The saturation field of the spin-(½, 3/2) XXZ comb with single-ion anisotropy

Each cell n ∈ ℤ has spins aₙ and bₙ of lengths ½ and 3/2 (ħ = 1), and

H = H₀ − h Sᶻ_total, with H₀ = Σₙ [aˣₙaˣₙ₊₁ + aʸₙaʸₙ₊₁ + 3 aᶻₙaᶻₙ₊₁ − (aˣₙbˣₙ + aʸₙbʸₙ) − 3 aᶻₙbᶻₙ + 0.5 (bᶻₙ)²].

Bracket h_sat, the least h at which the polarized state is a ground state.

Bounds, and their ratios to the one-magnon threshold h₁, are rounded outwards (lower ones down, upper ones up), but values after ≈ are rounded to the nearest. Those ratios and the excesses come from the printed numbers.

The polarized state has ⟨H₀⟩ = 3 × 1/4 − 3 × 3/4 + 0.5 × 9/4 = −0.375 per cell. A magnon (one spin lowered by a step) of momentum k costs an eigenvalue of h + T, where the Hermitian matrix T has

T_aa = 1.5 + cos k, T_bb = 0.5, T_ab = −0.5√3.

With u = cos k, det(h + T) = h² + uh + 2h + 0.5u. This is h² + 3h + 0.5 at k = 0 and h² + h − 0.5 at k = π. Over all k, the largest root in h occurs at k = π. Below it a magnon lowers the energy, so h_sat ≥ h₁ = (−1 + √3)/2 ≈ 0.36603.

For each spin let ν = s − Sᶻ and β = S⁺/√(2s). Then, summing the quadratic form over sites, H = const + β†(h + T)β + V, with

V = Σₙ [3 ν(aₙ)ν(aₙ₊₁) − 3 ν(aₙ)ν(bₙ) + (h + 2) ν(bₙ)(ν(bₙ) − 1)/3].

Magnons attract through ν(aₙ)ν(bₙ), so h₁ might not suffice.

N magnons that change H₀ by E prove h_sat ≥ −E/N. A site named twice is lowered twice. On Bloch sums of the magnon pairs a₁b₁, a₁b₂, b₁b₁ and b₁a₂ with momentum 0, H₀ changes by [[−1, 0.5, −1, 0.5], [0.5, 2, 0, 0], [−1, 0, 2, 0], [0.5, 0, 0, 2]], with lowest level at most −1.4364, so h_sat ≥ 0.7182, above h₁. Each row below limits the span from the first magnon to the last, in sites ordered a₁, b₁, a₂, …, which cramps the larger N.

N | greatest span | states | momentum | mean span | h_sat ≥ | above h₁?
2 | 48 | 97 | 0 | 1.0 | 0.74180 | yes
3 | 24 | 601 | π | 1.0 | 0.89707 | yes
4 | 12 | 668 | 0 | 1.0 | 0.76445 | yes
5 | 8 | 496 | π | 5.8 | 0.82191 | yes
6 | 6 | 269 | 0 | 5.0 | 0.88466 | yes

The three magnons favour a₁b₁b₁ (97%), b₁b₁b₁ (1.4%) and a₁b₂b₂ (0.73%), with the rest spread over other configurations.

From above, H is the sum of the translates of

K = aˣ₁aˣ₂ + aʸ₁aʸ₂ + 3 aᶻ₁aᶻ₂ − (aˣ₁bˣ₁ + aʸ₁bʸ₁) − 3 aᶻ₁bᶻ₁ + (1/2) (bᶻ₁)² − h[(1/2) (aᶻ₁ + aᶻ₂) + bᶻ₁],

whose polarized state lies below all its states with 1, 2, 3 and 4 magnons beyond h ≈ 3.115, 0.868, 0.518 and 0.446 respectively (no larger number needs more than the highest of these), so h_sat ≤ 3.115. Longer runs of sites, and added terms that cancel between translates, give these upper bounds:

best cluster tried of each length | equal shares | best terms added | excess over 0.89707 | time
a₁b₁a₂ | 3.115 | 0.937 | 4.5% | 0.03 s
a₁…b₂ | 0.924 | 0.924 | 3.0% | 0.06 s
a₁…a₃ | 2.386 | 0.9005 | 0.38% | 0.1 s
a₁…b₃ | 1.457 | 0.8996 | 0.28% | 0.4 s
a₁…a₄ | 2.123 | 0.89743 | 0.040% | 4 s

So 0.89707 ≤ h_sat ≤ 0.89743, which is 2.4 to 2.5 times h₁. The lower bound comes from the row with N = 3 and greatest span 24, and the upper from the row a₁…a₄, by separate certificates that are not printed.

With coupling g on (bᶻₙ)², and 2, 3 and 4 magnons kept within spans of only 32, 16 and 10 sites, which can understate or hide their binding:

g | h₁ | reached at | from 2 to 4 magnons | best upper bound on a₁…b₃
0.25 | (−3 + √13)/4 ≈ 0.1514 | k = π | 0.7642 (N = 4) | 0.7651
0.75 | (−1 + √13)/4 ≈ 0.6514 | k = π | 1.0619 (N = 3) | 1.0647
1 | 1 | k = π | 1.2559 (N = 2) | 1.2740
1.5 | (1 + √7)/2 ≈ 1.8229 | k = π | 1.8582 (N = 3) | 1.8837
2 | 1 + √3 ≈ 2.7321 | k = π | not needed | 2.7321